Certifying the spin gap of a C₁₂H₁₀ hydrocarbon with one square and one pentagon in the Pariser–Parr–Pople model

The molecule is C₁₂H₁₀, with the SMILES C=C1C(=C)C(=C2C=CC=C2)C1=C. Its 12 carbons, numbered in that order, have one π orbital each, and the 13 bonds are 1–2–3–4, 5–6–7–8–9–10, 11–12, 2–11, 3–5, 5–11 and 6–10. The Hamiltonian is H = −Σ tᵢⱼhᵢⱼ + U Σ nᵢ↑nᵢ↓ + Σ Vᵢⱼ(nᵢ − 1)(nⱼ − 1), where hᵢⱼ = Σσ (c†ᵢσ cⱼσ + h.c.) hops along a bond. The hopping tᵢⱼ is 2.6 eV on 1–2, 3–4, 5–6, 7–8, 9–10 and 11–12, and 2.2 eV on the other bonds, with U = 11.26 eV. The geometry is idealized as flat, with bonds of 1.4 Å, regular rings and radial bonds from the rings; 3–5–6–10 is trans. The last sum has each pair of atoms once. At r Å apart, Vᵢⱼ is Ohno's form U/√(1 + (Ur/14.4)²) rounded to 0.01 eV, which at the shortest distances gives 7.59 eV at 1.40 Å, 6.11 eV at 1.98 Å and 5.54 eV at 2.265 Å.

For 12 π electrons in this finite lattice model, E(S) is the lowest energy with total spin S. Which spin lies lowest, and by how much?

Bounds are rounded outwards (lower ones down, upper ones up). Gaps and percentages come from the rounded numbers.

The Hückel levels are −5.807, −4.689, −2.600, −2.494, −1.723, −1.396, 0.495, 1.926, 2.600, 3.923, 4.020 and 5.745 eV, so 12 free electrons close a shell below a gap of 1.891 eV. Atom by atom, the frontier orbitals are (0.49, 0.26, −0.21, −0.38, 0.06, 0.38, 0.09, −0.28, −0.28, 0.09, −0.21, −0.38) at −1.396 eV and (0.15, −0.03, −0.09, 0.45, −0.49, 0.24, 0.26, −0.25, −0.25, 0.26, −0.09, 0.45) at 0.495 eV. The odd ring on atoms 6, 7, 8, 9 and 10 puts the graph outside Lieb's theorem. The table has the first four of the seven possible spins.

S | multiplets | free electrons | E(S) ≤ (Lanczos vector)
0 | 226,512 | −37.42 | −26.917
1 | 382,239 | −35.53 | −25.139
2 | 196,625 | −31.88 | −22.389
3 | 44,044 | −26.78 | −18.652

The trial states suggest Δ = E(1) − E(0) ≈ 1.778 eV, but a positive lower bound on Δ needs a lower bound on E(1) above −26.917 eV. We minimize ⟨H⟩ over moments for which ⟨A†B⟩ is a positive semidefinite matrix, and verify the dual solution in interval arithmetic. The sector enters as ⟨A†Z⟩ = 0 for Z = Σnᵢ − 12 and the total Sᶻ − S and S⁺, which annihilate a multiplet's top state. Moments are averaged over the symmetry (3↔11, 4↔12, 7↔10, 8↔9). Rung 0 draws A and B from 1, cᵢσ, nᵢ, nᵢ↑nᵢ↓, cᵢ↑cᵢ↓ and the spins Sᵢ, and each later rung adds a family, all together with adjoints, spin-rotated images and i ↔ j.

rung | added | moments | seconds | E(0) ≥ | E(1) ≥ | Δ ≥ | Δ ≤
0 | – | 278 and 506 | 0.4 | −37.056 | −35.342 | −8.425 | 11.917
1 | nᵢ↓cᵢ↑ on the 12 atoms | 388 and 726 | 0.6 | −31.300 | −30.113 | −3.196 | 6.161
2 | c†ᵢσ cⱼσ′ and cᵢσ cⱼσ′ on the 13 bonds | 880 and 2028 | 8.1 | −28.806 | −27.428 | −0.511 | 3.667
3 | Sᶻᵢcⱼ↑ + S⁻ᵢcⱼ↓ on the 13 bonds | 1273 and 2814 | 15 | −28.177 | −26.862 | 0.055 | 3.038
4 | nᵢcⱼ↑ on the 13 bonds | 1913 and 4114 | 46 | −27.696 | −26.393 | 0.524 | 2.557

Rung 3 is the first to prove Δ > 0, and the last bracket is 114% as wide as the expected gap. For the other spins, rung 2 without the condition on S⁺ gives E(S) ≥ −24.507 eV for all S ≥ 2. So the ground state is a singlet, and these bounds put every other spin at least 0.524 eV higher. The differences of each rung's two lower bounds, 1.187, 1.378, 1.315 and 1.303 eV from rung 1 on, are only estimates. At rung 2, a rotation-invariant mixture with only ⟨S²⟩ ≥ 2 has 880 moments and gives E(1) ≥ −28.661 eV, a loss of 1.233 eV. Keeping Sᶻ = 1 but dropping the condition on S⁺ gives −27.449 eV, a loss of 0.021 eV.

Some uncertified moments at rung 4, beside the symmetry-averaged trial states', are:

moment | S = 0, optimum | S = 0, trial | S = 1, optimum | S = 1, trial
⟨Sᶻ₁⟩ | 0.000 | 0.000 | 0.098 | 0.065
⟨Sᶻ₂⟩ | 0.000 | 0.000 | 0.018 | 0.001
⟨Sᶻ₃⟩ | 0.000 | 0.000 | −0.010 | −0.017
⟨Sᶻ₄⟩ | 0.000 | 0.000 | 0.174 | 0.202
⟨Sᶻ₅⟩ | 0.000 | 0.000 | 0.127 | 0.140
⟨Sᶻ₆⟩ | 0.000 | 0.000 | 0.073 | 0.207
⟨Sᶻ₇⟩ | 0.000 | 0.000 | 0.093 | −0.009
⟨Sᶻ₈⟩ | 0.000 | 0.000 | 0.084 | 0.117
⟨h₁₂⟩ | 1.671 | 1.728 | 1.498 | 1.628
⟨h₂₃⟩ | 0.622 | 0.540 | 0.696 | 0.593
⟨h₃₄⟩ | 1.612 | 1.706 | 1.434 | 1.410
⟨h₃₅⟩ | 0.700 | 0.595 | 0.807 | 0.882
⟨h₅₆⟩ | 1.355 | 1.506 | 1.043 | 0.772
⟨h₆₇⟩ | 0.794 | 0.663 | 0.928 | 0.860
⟨h₇₈⟩ | 1.551 | 1.669 | 1.284 | 1.559
⟨h₈₉⟩ | 0.805 | 0.699 | 0.977 | 0.611
electrons per orbital at −2.494 | 1.919 | 1.910 | 1.866 | 1.715
electrons per orbital at −1.723 | 1.844 | 1.936 | 1.576 | 1.937
electrons per orbital at −1.396 | 1.787 | 1.819 | 1.422 | 1.253
electrons per orbital at 0.495 | 0.313 | 0.198 | 0.861 | 0.899